Rydberg blockade on a 14-site patch of the triangular lattice, at detuning Δ = 2

14 atoms sit on a triangular grid of spacing 1 (dots are empty):
 .   .   1
   .   2   3
 4   5   6
   7   8   9
10  11  12
  13  14   .
A radius of 1.3 blockades 27 pairs. No such pair may be doubly excited. In units of half the Rabi frequency, H = −Σ σˣᵢ − Δk on the allowed configurations, where k counts excited atoms and Δ = 2. Bound the lowest energy E₀.

Bounds, including those on Hψ/ψ, ⟨k⟩ and the cliques' levels, are rounded outwards (lower ones down, upper ones up). Widths come from the printed bounds.

Keeping the blockade only inside the cliques {1,2,3}, {4,5,7}, {6,8,9}, {10,11,13}, {12,14} enlarges the space, which can only lower the energy. Each clique is then a superatom whose drive grows as √size, with lowest level −(2 + √(4 + 4×3))/2 = −3 and −(2 + √(4 + 4×2))/2 > −2.733, so E₀ ≥ −4×3 − 2.733 = −14.733.

Off-diagonal elements are ≤ 0, so E₀ ≥ min Hψ/ψ for any ψ > 0 (Barta). The N(k) configurations with k excitations leave at most F(k) atoms free to be excited. Take ψ = 1ᵏ. Then Hψ/ψ (last column) is lowest for an excited set that leaves the most free:
k | N | such a set | its free atoms | F | −k − 2k − F ≥
0 | 1 | {} | {1…14} | 14 | −14
1 | 14 | {1} | {4…14} | 11 | −14
2 | 64 | {1,4} | {6,8…14} | 8 | −14
3 | 115 | {4,10,14} | {1,2,3,6,8,9} | 6 | −15
4 | 77 | {1,4,10,14} | {6,8,9} | 3 | −15
5 | 12 | {1,4,6,10,12} | {} | 0 | −15
So this ψ gives E₀ ≥ −15.00. From above, ψ = 1.5ᵏ weights the rows by N×2.25ᵏ ≈ 1, 31.5, 324, 1310, 1973, 692. The unrounded weights give ⟨k⟩ ≥ 3.685, so E₀ ≤ −(2 + 2/1.5)⟨k⟩ ≤ −12.28.

Now let ψ be any function of k. Barta gives E₀ ≥ −14.91 if every ratio r(k) = ψ(k+1)/ψ(k) has F(k)r(k) ≤ 14.91 − 2k − k/r(k−1). Rounding each down:
  r(0) = 14.91/14 → 1.065
  r(1) = (14.91 − 2 − 1/1.065)/11 → 1.088
  r(2) = (14.91 − 4 − 2/1.088)/8 → 1.133
  r(3) = (14.91 − 6 − 3/1.133)/6 → 1.043
  r(4) = (14.91 − 8 − 4/1.043)/3 → 1.024
and finally 14.91 − 10 − 5/1.024 ≈ 0.027 ≥ 0. This is a tridiagonal eigenproblem with squared off-diagonals (k+1)F(k) = 14, 22, 24, 24, 15. Rayleigh's upper bound replaces F(k) by its mean (k+1)N(k+1)/N(k), giving 14, 2²×64/14 ≈ 18.3, 3²×115/64 ≈ 16.2, 4²×77/115 ≈ 10.7, 5²×12/77 ≈ 3.90.

Or each excited atom brings its own factor:
atoms | neighbours | factor | true occupation ≈
1 | 1: {2,3} | 1.12 | 0.41
4 | 4: {5,7} | 1.06 | 0.74
3 | 3: {1,2,6} | 0.98 | 0.20
9 | 9: {6,8,12} | 0.98 | 0.41
10 | 10: {7,11,13} | 1.37 | 0.82
13 | 13: {10,11,14} | 1.13 | 0.01
14 | 14: {11,12,13} | 1.37 | 0.78
2 | 2: {1,3,5,6} | 0.95 | 0.14
12 | 12: {8,9,11,14} | 1.13 | 0.04
5 | 5: {2,4,6,7,8} | 1 | 0.07
6 | 6: {2,3,5,8,9} | 1.12 | 0.10
7 | 7: {4,5,8,10,11} | 1.06 | 0.005
8 | 8: {5,6,7,9,11,12} | 0.95 | 0.24
11 | 11: {7,8,10,12,13,14} | 0.29 | 0.003
Of the 283 configurations, none is worse than the first of these three:
  none excited, all free: −2×1.12 − 2×0.95 − 2×0.98 − 2×1.06 − 1 − 2×1.37 − 0.29 − 2×1.13 ≥ −14.510
  {2,4,8,10,14} excited, none free: −10 − 2/0.95 − 1/1.06 − 2/1.37 ≥ −14.509
  {4,8,10,14} excited, {1,2,3} free: −8 − 1/1.06 − 1/0.95 − 2/1.37 − 1.12 − 0.95 − 0.98 ≥ −14.506
So E₀ ≥ −14.510, against −15.00 with one factor.

Barta's and Rayleigh's bounds, each optimized separately, with parameters counted after symmetry and widths relative to the 3.1911 that driving provably gains below −10:
  ψ(k), from the two tridiagonal eigenvalues (5 parameters): [−14.9003, −12.3932], 79%
  a factor per excited atom (14 parameters): [−14.5039, −13.1451], 43%
  × a function of k (18 parameters): [−14.0743, −13.1473], 29%
  × a factor per free atom (30 parameters, 0.2 s): [−13.4125, −13.1847], 7.1%
  × pair factors at distance 2 in the blockade graph (55 parameters, 0.6 s): [−13.3505, −13.1861], 5.2%
  eigenvector (all 283 configurations): [−13.1912, −13.1911]

Eigenvectors also give E₀ ≥ −12.2177 at Δ = 1.75 and −14.202 at 2.25. By concavity in Δ, the ground state's ⟨k⟩ lies between 4(13.1911 − 12.2177) = 3.8936 and 4(14.202 − 13.1911) = 4.0436.